Positive kernels for the spin-½ chain with XX couplings 1/r⁶

Each site n ∈ ℤ has a spin Sₙ of length ½ (ħ = 1), and

H = Σₙ Σᵣ J(r) (SˣₙSˣₙ₊ᵣ + SʸₙSʸₙ₊ᵣ),

with J(r) = 1/r⁶ for every r ≥ 1. Bound the ground-state energy per site, e, with no cut-off on the range.

Bounds are rounded outwards (lower ones down, upper ones up), and each term of a lower bound, such as the self-energy, is rounded down. Gaps and percentages come from the printed numbers.

For a block of ℓ adjacent spins with total spin T, let Q(ℓ) = (Tˣ)² + (Tʸ)² ≥ 0. Summed over positions, it holds each pair at distance r < ℓ with weight 2(ℓ − r), and each [(Sˣₙ)² + (Sʸₙ)²] with weight ℓ. Since J = 1, 1/64, 1/729, 1/4096, 1/15625, 1/46656, … is convex, the numbers a(ℓ) = [J(ℓ − 1) − 2J(ℓ) + J(ℓ + 1)]/2 are positive: a(4) ≈ 0.000474, a(5) ≈ 0.0000688, a(6) ≈ 0.0000148, a(7) ≈ 4.12×10⁻⁶, …. Per site, the sum of a(ℓ)Q(ℓ) over ℓ ≥ 4 is ½G(0) [(Sˣₙ)² + (Sʸₙ)²] + Σᵣ G(r) [SˣₙSˣₙ₊ᵣ + SʸₙSʸₙ₊ᵣ], where G equals J for r ≥ 3 and continues inwards along a straight line, G(2) = 7463/2985984, G(1) = 1805/497664 and G(0) = 14197/2985984. G is called a positive kernel because this operator is nonnegative. Odd blocks have half-integer spin and Q ≥ 1/2, but the 0.00004 or so that this adds is left out here.

Taking that operator out of H leaves J − G = 495859/497664 at r = 1 and 39193/2985984 at r = 2, and the self-energy −(14197/5971968) [(Sˣₙ)² + (Sʸₙ)²] = −14197/11943936. Apart from that constant, this is the sum of the translates of

K = (495859/995328) (Sˣ₁Sˣ₂ + Sʸ₁Sʸ₂ + Sˣ₂Sˣ₃ + Sʸ₂Sʸ₃) + (39193/2985984) (Sˣ₁Sˣ₃ + Sʸ₁Sʸ₃),

and so at least K's lowest level per site. The sectors of K begin at −0.349005 for total Sᶻ = ±½ (3 states) and 0.000 for ±3/2 (1). So e ≥ −0.3491 − 0.0012 = −0.3503.

A matrix-product state of bond dimension 24, with blocks of over 49 spins bounded piecewise by Cauchy–Schwarz, gives e ≤ −0.3153. It has ⟨Q(4)⟩ = 0.55, ⟨Q(5)⟩ = 0.76, ⟨Q(6)⟩ = 0.72, ⟨Q(7)⟩ = 0.90 and ⟨Q(12)⟩ = 1.17. Its Σ a(ℓ)[⟨Q(ℓ)⟩ − min Q(ℓ)] over 4 ≤ ℓ ≤ 49 is 0.00029, which is 0.8% of the gap from −0.3153 down to −0.3503.

Using only blocks with ℓ ≥ 6 gives G(0), …, G(4) ≈ 0.000277, 0.000234, 0.000192, 0.000149, 0.000107, so J − G ≈ 0.9998, 0.0154, 0.0012, 0.0001. Sharing each remaining term unevenly among its copies on five spins gives

K = (4999/30000) (Sˣ₁Sˣ₂ + Sʸ₁Sʸ₂) + (4999/15000) (Sˣ₂Sˣ₃ + Sʸ₂Sʸ₃) + (4999/15000) (Sˣ₃Sˣ₄ + Sʸ₃Sʸ₄) + (4999/30000) (Sˣ₄Sˣ₅ + Sʸ₄Sʸ₅) + (77/15000) (Sˣ₁Sˣ₃ + Sʸ₁Sʸ₃) + (77/15000) (Sˣ₂Sˣ₄ + Sʸ₂Sʸ₄) + (77/15000) (Sˣ₃Sˣ₅ + Sʸ₃Sʸ₅) + 0.0006 (Sˣ₁Sˣ₄ + Sʸ₁Sʸ₄) + 0.0006 (Sˣ₂Sˣ₅ + Sʸ₂Sʸ₅) + 0.0001 (Sˣ₁Sˣ₅ + Sʸ₁Sʸ₅).

The sectors of K begin at −0.33011 for total Sᶻ = ±½, −0.248 for ±3/2 and 0 for ±5/2. So e ≥ −0.3302 − 0.0001 (self-energy) − 0.0001 (rounding of the couplings) = −0.3304, leaving out the odd blocks' gain of about 2×10⁻⁶.

Below, couplings that fit in a cluster are bounded by minimizing over density matrices with equal left and right marginals. The longer ones are each set to their least value, −0.5 J(r), or absorbed in a kernel that equals J at those distances. It is the straight line, or an optimized one that may hold any squares of weighted sums of 25 adjacent spins and reweight the odd blocks. A gap is the distance to −0.3153 as a fraction of |e| ≈ 0.3153.

spins | ΣJ beyond the cluster | bond by bond | gap | straight line | gap | optimized | gap | its time
3 | 0.0017 | −0.351 | 11% | −0.3502 | 11% | −0.3502 | 11% | 0.1 s
4 | 0.00035 | −0.351 | 11% | −0.3501 | 11% | −0.3501 | 11% | 0.1 s
5 | 0.00010 | −0.3302 | 4.7% | −0.3302 | 4.7% | −0.3302 | 4.7% | 0.2 s
6 | 0.000038 | −0.3302 | 4.7% | −0.3302 | 4.7% | −0.3302 | 4.7% | 0.2 s
7 | 0.000017 | −0.3236 | 2.6% | −0.3236 | 2.6% | −0.3236 | 2.6% | 0.4 s
8 | 8.2×10⁻⁶ | −0.3236 | 2.6% | −0.3236 | 2.6% | −0.3236 | 2.6% | 2 s

Altogether −0.3236 ≤ e ≤ −0.3153. The lower bound comes from the table's optimized entry for eight spins, by a separate certificate that is not printed. On eight spins the treatment of the far bonds hardly matters. The kernels there, and the uncertified means of SˣₙSˣₙ₊ᵣ + SʸₙSʸₙ₊ᵣ, are:

r | J | straight-line G | optimized G | mean with the optimized G | in the trial state
0 | – | 0.0000193 | 0.0000158 | – | –
1 | 1.0 | 0.0000173 | 0.0000141 | −0.327 | −0.318
2 | 0.016 | 0.0000154 | 0.0000120 | 0.211 | 0.200
3 | 0.0014 | 0.0000135 | 0.0000100 | −0.195 | −0.170
4 | 0.00024 | 0.0000115 | 0.0000087 | 0.179 | 0.143
5 | 0.000064 | 0.0000096 | 0.0000078 | −0.195 | −0.130
6 | 0.000021 | 0.0000077 | 0.0000070 | 0.211 | 0.117
7 | 8.5×10⁻⁶ | 0.0000057 | 0.0000057 | −0.327 | −0.109